Covering a molecule with small reduced density matrices: 8 electrons in 7 orbitals of the anion C=C=[C-]O

The anion C₃H₃O⁻ (SMILES C=C=[C-]O, with its heavy atoms numbered from the left). Its heavy atoms lie in the xy plane. Bond lengths in Å: C1–C2 1.34; C2–C3 1.27; C1–H5 1.09. We keep 8 electrons in 7 localized RHF/6-31G* orbitals, and freeze the other 22. Filled in the mean field: 1 = σ(C1–H5), 2 = sp(C3), 3 = πz(C2–C3), 4 = π(C1–C2). Empty: 5 = π*(C1–C2), 6 = πz*(C2–C3), 7 = σ*(C1–H5).

H = Σ h_pq E_pq + ½ Σ (pq|rs)(E_pq E_rs − δ_qr E_ps), where E_pq = a_p†a_q + b_p†b_q, and a and b annihilate up and down electrons. Our bounds are for this finite model, defined by these rounded integrals, with h_pq = h_qp, (pq|rs) = (qp|rs) = (rs|pq) and all others zero. Repulsion integrals under 8 were replaced by their mean field. All energies are in millihartree.
h11 = −2706, h22 = −2330, h33 = −2484, h44 = −2473, h55 = −2244, h66 = −2125, h77 = −1859, h12 = −2, h13 = −78, h14 = −1, h16 = −20, h17 = −251, h24 = −102, h25 = 72, h36 = −106, h37 = 3, h45 = 55, h57 = 4, h67 = −36
(11|11) = 681, (11|22) = 178, (11|33) = 230, (11|44) = 395, (11|55) = 335, (11|66) = 218, (11|77) = 635, (22|22) = 580, (22|33) = 391, (22|44) = 242, (22|55) = 339, (22|66) = 453, (22|77) = 181, (33|33) = 475, (33|44) = 321, (33|55) = 409, (33|66) = 469, (33|77) = 239, (44|44) = 459, (44|55) = 431, (44|66) = 302, (44|77) = 405, (55|55) = 499, (55|66) = 400, (55|77) = 348, (66|66) = 512, (66|77) = 226, (77|77) = 642
(14|14) = 23, (15|15) = 15, (17|17) = 154, (23|23) = 23, (24|24) = 11, (25|25) = 60, (26|26) = 41, (35|35) = 13, (36|36) = 126, (45|45) = 109, (47|47) = 17, (56|56) = 14, (57|57) = 13
(11|16) = −41, (11|24) = −20, (11|25) = −45, (11|36) = 47, (11|37) = 28, (11|45) = 96, (22|16) = 19, (22|17) = 19, (22|24) = 8, (22|25) = 101, (22|36) = −92, (22|37) = −19, (22|45) = −58, (33|16) = 17, (33|17) = 31, (33|24) = 29, (33|36) = 25, (33|37) = −25, (33|45) = −81, (33|67) = −12, (44|13) = 14, (44|17) = 83, (44|25) = −57, (44|36) = 72, (44|37) = 8, (44|45) = 34, (44|67) = −13, (55|13) = 10, (55|17) = 70, (55|24) = 23, (55|25) = −46, (55|36) = 74, (55|37) = −10, (55|45) = −49, (55|67) = −18, (66|16) = 20, (66|17) = 29, (66|24) = 22, (66|25) = 28, (66|36) = −24, (66|37) = −24, (66|45) = −78, (66|67) = −9, (77|16) = −36, (77|24) = −19, (77|25) = −47, (77|36) = 51, (77|37) = 29, (77|45) = 96
(13|17) = 11, (13|36) = 11, (14|15) = 18, (14|47) = 17, (14|57) = 14, (15|47) = 13, (15|57) = 12, (16|45) = −13, (17|25) = −13, (17|36) = 11, (17|45) = 32, (17|67) = −16, (23|26) = −26, (23|56) = −13, (24|25) = −8, (24|36) = 12, (24|45) = −31, (25|36) = −62, (26|35) = −9, (26|56) = 11, (34|35) = −8, (36|45) = −21, (36|67) = −12, (37|45) = 17, (47|57) = 14

We want to raise a lower bound on the energy E of the lowest singlet by treating small clusters of orbitals exactly. Which clusters should they be, and how much does it matter that they agree where they overlap? The variational 2-RDM (two-electron reduced density matrix) lower bound, or bootstrap, is a semidefinite program. Its unknowns are the one- and two-body moments (expectation values), and it minimizes ⟨H⟩ under conditions that the true state meets. The moments that it finds, the minimizer, need not be those of any state. They can be taken real, and averaged over spin rotations. We start with the sum rules ⟨N⟩ = 8, ⟨E_pq N⟩ = 8⟨E_pq⟩ and ⟨S²⟩ = 0, and with ⟨O†O⟩ ≥ 0 for every O that removes two electrons (the P condition), adds two (Q) or moves one (G). At each step we try several further conditions, and keep the cheapest that gains at least half as much as the best.

For orbital 1, say, α1 = a1†a1, β1 = b1†b1, α1′ = 1 − α1, n1 = E11, m1 = 2 − n1, S1 is its spin, and z1 and s1 project on zero and single occupation. A configuration lists the number of electrons in each orbital. The upper bound comes from a truncated configuration-interaction (CI) trial state, here multireference CISD (up to two electrons moved from 2222000 or 2202020), at −10941.058. Its main configurations, with their weights rounded down, are 2222000 94.2%, 2202020 1.6%, 2220200 1.2%, 2112110 1.1%, 0222002 0.68%, 2122100 0.22%. We build several such states with the help of full CI, which is affordable here, and pick one with a small error. Full CI also guides the search, by showing how much is left to gain. Numbers are computed in floating point unless they are called proved. Proved bounds are rounded outwards. Unproved energies and gains can be off by 1 in their last digit, as we round them so that they add up. Working uses the printed numbers, an expectation value given without working uses the unrounded moments, and a 0 may be a small number rounded.

Step 1. P, Q and G give −10950.029, which leaves a gap of 8.971. We show a few of the moments, rounded, in units of 10⁻⁴. We mostly pick ones that differ a lot from the trial state's, or that a test below depends on.
moment | meaning | trial state | minimizer
z2 | sp(C3) empty | 35 | 80
m1n7 | holes in σ(C1–H5) times electrons in σ*(C1–H5) | 296 | 379
m4n7 | holes in π(C1–C2) times electrons in σ*(C1–H5) | 21 | 220
n5n7 | electrons in π*(C1–C2) times electrons in σ*(C1–H5) | 20 | 269
n6n7 | electrons in πz*(C2–C3) times electrons in σ*(C1–H5) | 9 | 229
S2·S5 | spin correlation of sp(C3) and π*(C1–C2) | −93 | −116
E71² | a pair from σ(C1–H5) to σ*(C1–H5) | −1636 | −1845
Against the trial state, the minimizer changes the terms of H that move no electrons by +16.81. Among the others, it saves most on moving a pair from σ(C1–H5) to σ*(C1–H5) (−3.22), then a pair from sp(C3) to π*(C1–C2) (−3.05), then an electron from πz(C2–C3) to πz*(C2–C3) (−2.57).
With K = n5 + n6 + n7 electrons excited, ⟨K(K − 1)⟩/⟨K⟩ would be 1 for double excitations alone. It is 1.01 in the trial state and 1.84 in the minimizer, whose excitations come in larger bunches.

Erdahl's T1 condition is ⟨O†O + OO†⟩ ≥ 0 for any sum O of products of three annihilators. The three-body terms cancel. T2 is like T1, but for products of a creator followed by two annihilators. The negative eigenvalues of the whole T1 matrix, over spin orbitals, add up to −1725 in those units, with most weight on products of the orbitals 147 (16%), 236 (8%), 356 (7%) and 256 (6%). Those of T2 add up to −9911, led by 5†17 (3%), 5†47 (2%), 4†25 (2%) and 4†36 (2%).

To find the numbered tests, we scan thousands of simple inequalities at the minimizer, and pick a few that it breaks, favouring short ones with a large estimated gain.

(1) X = α1′ + β1′ + α4′ − α7 − β7 takes integer values, so X(X − 1) ≥ 0.
⟨½X(X − 1)⟩ = ⟨α7 + β7 + α1′β1′ + α1′α4′ + β1′α4′ − α1′α7 − β1′α7 − α1′β7 − β1′β7 − α4′α7 − α4′β7 + α7β7⟩ = 110 + 110 + 92 + 21 + 25 − 97 − 93 − 93 − 97 − 50 − 60 + 97 = −35, which is impossible. The trial state gives 6.9.

(2) W = S2·S5 − S2·S6 vanishes unless sp(C3) has an unpaired electron. If only orbital 5 has one too, W ≥ −¾, and if only 6 has, W ≥ −¼. If both have, W is 0 in the quartet and ±½√3 in the doublets. So, rounding down, W ≥ −⅞ s2.
⟨⅞ s2 + S2·S5 − S2·S6⟩ = ⅞(150) + (−116) − 36 = −20.75, which is impossible. The trial state gives 6.

We can ask that a few orbitals have a positive reduced density matrix, with only the electron numbers and spins that the other orbitals can complete. Its higher moments are new unknowns, shared with any other condition on those orbitals.
A condition's cost is its number of Lagrange multipliers: one for an equation or inequality, and r(r + 1)/2 for each spin block with r rows, which makes 3724 for P, Q and G. Its least eigenvalue is that of its matrix at the current minimizer, in the moments' units, with a row for each distinct product of operators. Its gain is the rise in the bound when we add it and solve again. A density matrix has a row for each allowed state. Higher moments are chosen to make the least eigenvalue as large as possible, even where kept conditions share them.
We rank the small sets of orbitals by an estimate of their gain, and try the leading ones and a few others.
condition | cost | least eigenvalue | gain
density matrix of {1,4,6} | 105 | −0.35 | 0.019
density matrix of {1,4,7} | 105 | −2.2 | 0.819
density matrix of {1,5,7} | 105 | −2.6 | 0.572
density matrix of {1,6,7} | 105 | −2.2 | 0.481
density matrix of {2,3,6} | 105 | −1.3 | 0.350
density matrix of {2,5,6} | 105 | −1.8 | 0.538
We keep the density matrix of {1,4,7}, and the gap falls to 8.152.

T2′ extends T2 by letting each of its two squares add its own single annihilators, on any of the same orbitals, to O. Braces limit O to some orbitals. Doublet or quartet limits O to that spin. Occupation probabilities are only the diagonal of a density matrix: each pattern of up and down electrons on the orbitals gets a nonnegative probability. Three-positivity is ⟨O†O⟩ ≥ 0 for every O with terms of degree one and three, with the three-body moments as new unknowns.
How much of that density matrix was needed? Each of these follows from it, and is tried in its place.
condition | cost | least eigenvalue | gain | part of its gain
occupation probabilities of {1,4,7} | 36 | −1.4 | 0.414 | 51%
T1 on {1,4,7} | 37 | −32 | 0.442 | 54%
quartet T2 on {1,4,7} | 45 | −1.7 | 0.012 | 1%
density matrices of {1,4}, {1,7} and {4,7} | 45 | −4.7 | 0.045 | 5%
T2′ on {1,4,7} | 606 | −15 | 0.068 | 8%
T1 on {1,4,7} plus T2′ on {1,4,7} | 643 | – | 0.450 | 55%
three-positivity on {1,4,7} | 1094 | −39 | 0.808 | 99%

Step 2.
moment | meaning | trial state | minimizer
m2n5 | holes in sp(C3) times electrons in π*(C1–C2) | 212 | 454
m3n7 | holes in πz(C2–C3) times electrons in σ*(C1–H5) | 16 | 255
n6n7 | electrons in πz*(C2–C3) times electrons in σ*(C1–H5) | 9 | 233
S1·S3 | spin correlation of σ(C1–H5) and πz(C2–C3) | 0 | 17
E71² | a pair from σ(C1–H5) to σ*(C1–H5) | −1636 | −1834
⟨K(K − 1)⟩/⟨K⟩ is 1.80, against 1.01 in the trial state.

(3) X = α2′ + α4′ − α5 takes integer values, so X(X − 1) ≥ 0.
⟨½X(X − 1)⟩ = ⟨α5 + α2′α4′ − α2′α5 − α4′α5⟩ = 300 + 25 − 153 − 182 = −10, which is impossible. The trial state gives 7.5.

(4) The spin of πz(C2–C3) can couple to σ(C1–H5) only while that holds one electron, and S1·S3 is −¾ in a singlet and ¼ in a triplet. So S1·S3 ≤ ¼ s1.
⟨¼ s1 − S1·S3⟩ = ¼(17) − 17 = −12.75, which is impossible. The trial state gives 5.

An independent density matrix keeps its higher moments to itself, which matters only if it has two or more orbitals in common with another.
condition | cost | least eigenvalue | gain if independent | gain
density matrix of {1,3} | 15 | −6.7 | – | 0.022
density matrix of {1,5,7} | 105 | −1.3 | 0.131 | 0.136
density matrix of {1,6,7} | 105 | −2.4 | 0.367 | 0.440
density matrix of {2,3,5} | 105 | −1.5 | – | 0.311
density matrix of {2,3,6} | 105 | −1.4 | – | 0.200
density matrix of {2,4,5} | 105 | −1.4 | – | 0.234
density matrix of {2,5,6} | 105 | −1.7 | – | 0.434
We keep the density matrix of {1,6,7}, and the gap falls to 7.712.

Step 3.
moment | meaning | trial state | minimizer
z2 | sp(C3) empty | 35 | 79
m2n5 | holes in sp(C3) times electrons in π*(C1–C2) | 212 | 448
n5n7 | electrons in π*(C1–C2) times electrons in σ*(C1–H5) | 20 | 205
S2·S5 | spin correlation of sp(C3) and π*(C1–C2) | −93 | −114
E52² | a pair from sp(C3) to π*(C1–C2) | −823 | −1339
⟨K(K − 1)⟩/⟨K⟩ is 1.62, against 1.01 in the trial state.

The negative eigenvalues of T1 add up to −1384, led by 147 (10%), 236 (9%), 367 (8%) and 137 (7%). Those of T2 add up to −7556, led by 5†36 (2%), 4†25 (2%), 5†17 (2%) and 3†25 (2%).

(5) This tests the spins and occupations of sp(C3), πz(C2–C3) and π*(C1–C2) with the T2 operators u = b2†a2a5 and v = b3†a3a5, writing (u,v) for ⟨u†v + vu†⟩.
(u,u) = ⟨α2β2′α5 + α2′β2α5′⟩ = ⟨α2′ − α2′β2′ − α2′α5 + β2′α5⟩ = 155 − 79 − 150 + 74 = 0
(v,v) = ⟨α3β3′α5 + α3′β3α5′⟩ = ⟨α3′ − α3′β3′ − α3′α5 + β3′α5⟩ = 290 − 221 − 53 + 80 = 96
(u,v) = ⟨−a2†b3†b2a3⟩ = −30
For O = 3u + v, (O,O) = 9(0) + 96 + 6(−30) = −84, which is impossible. The trial state gives 19.

condition | cost | least eigenvalue | gain
density matrix of {2,3,5} | 105 | −1.6 | 0.273
density matrix of {2,3,6} | 105 | −1.3 | 0.203
density matrix of {2,5,6} | 105 | −2.0 | 0.401
We keep the density matrix of {2,5,6}, and the gap falls to 7.311.

In one more step we solve with 6 conditions, but the one that we would keep narrows the gap by only 4%. We stop without it.

These three additions cost 315. Leaving out each addition in turn would lose 0.678, 0.407 and 0.401. For comparison, P, Q and G would leave 5.535 with the density matrices of all triples at a cost of 3675, or 3.884 with all of T1 at a cost of 6958, or 1.802 with all of T2′ at a cost of 74781.

For the conditions that we kept, the Lagrange multipliers write H as a constant plus terms with nonnegative expectation values (a sum-of-squares certificate, too long to print). Rounding them and the trial state, checking in exact arithmetic and rounding the result outwards proves −10948.369 ≤ E ≤ −10941.057.
Evaluating the certificate in the trial state shows where the remaining gap is, rounded so as to add up: 0.252 in P, 1.605 in Q, 4.449 in G, 0.493 in the density matrix of {1,4,7}, 0.321 in the density matrix of {1,6,7} and 0.191 in the density matrix of {2,5,6}. Full CI gives −10942.585, so 1.527 of the gap is the trial state's own error.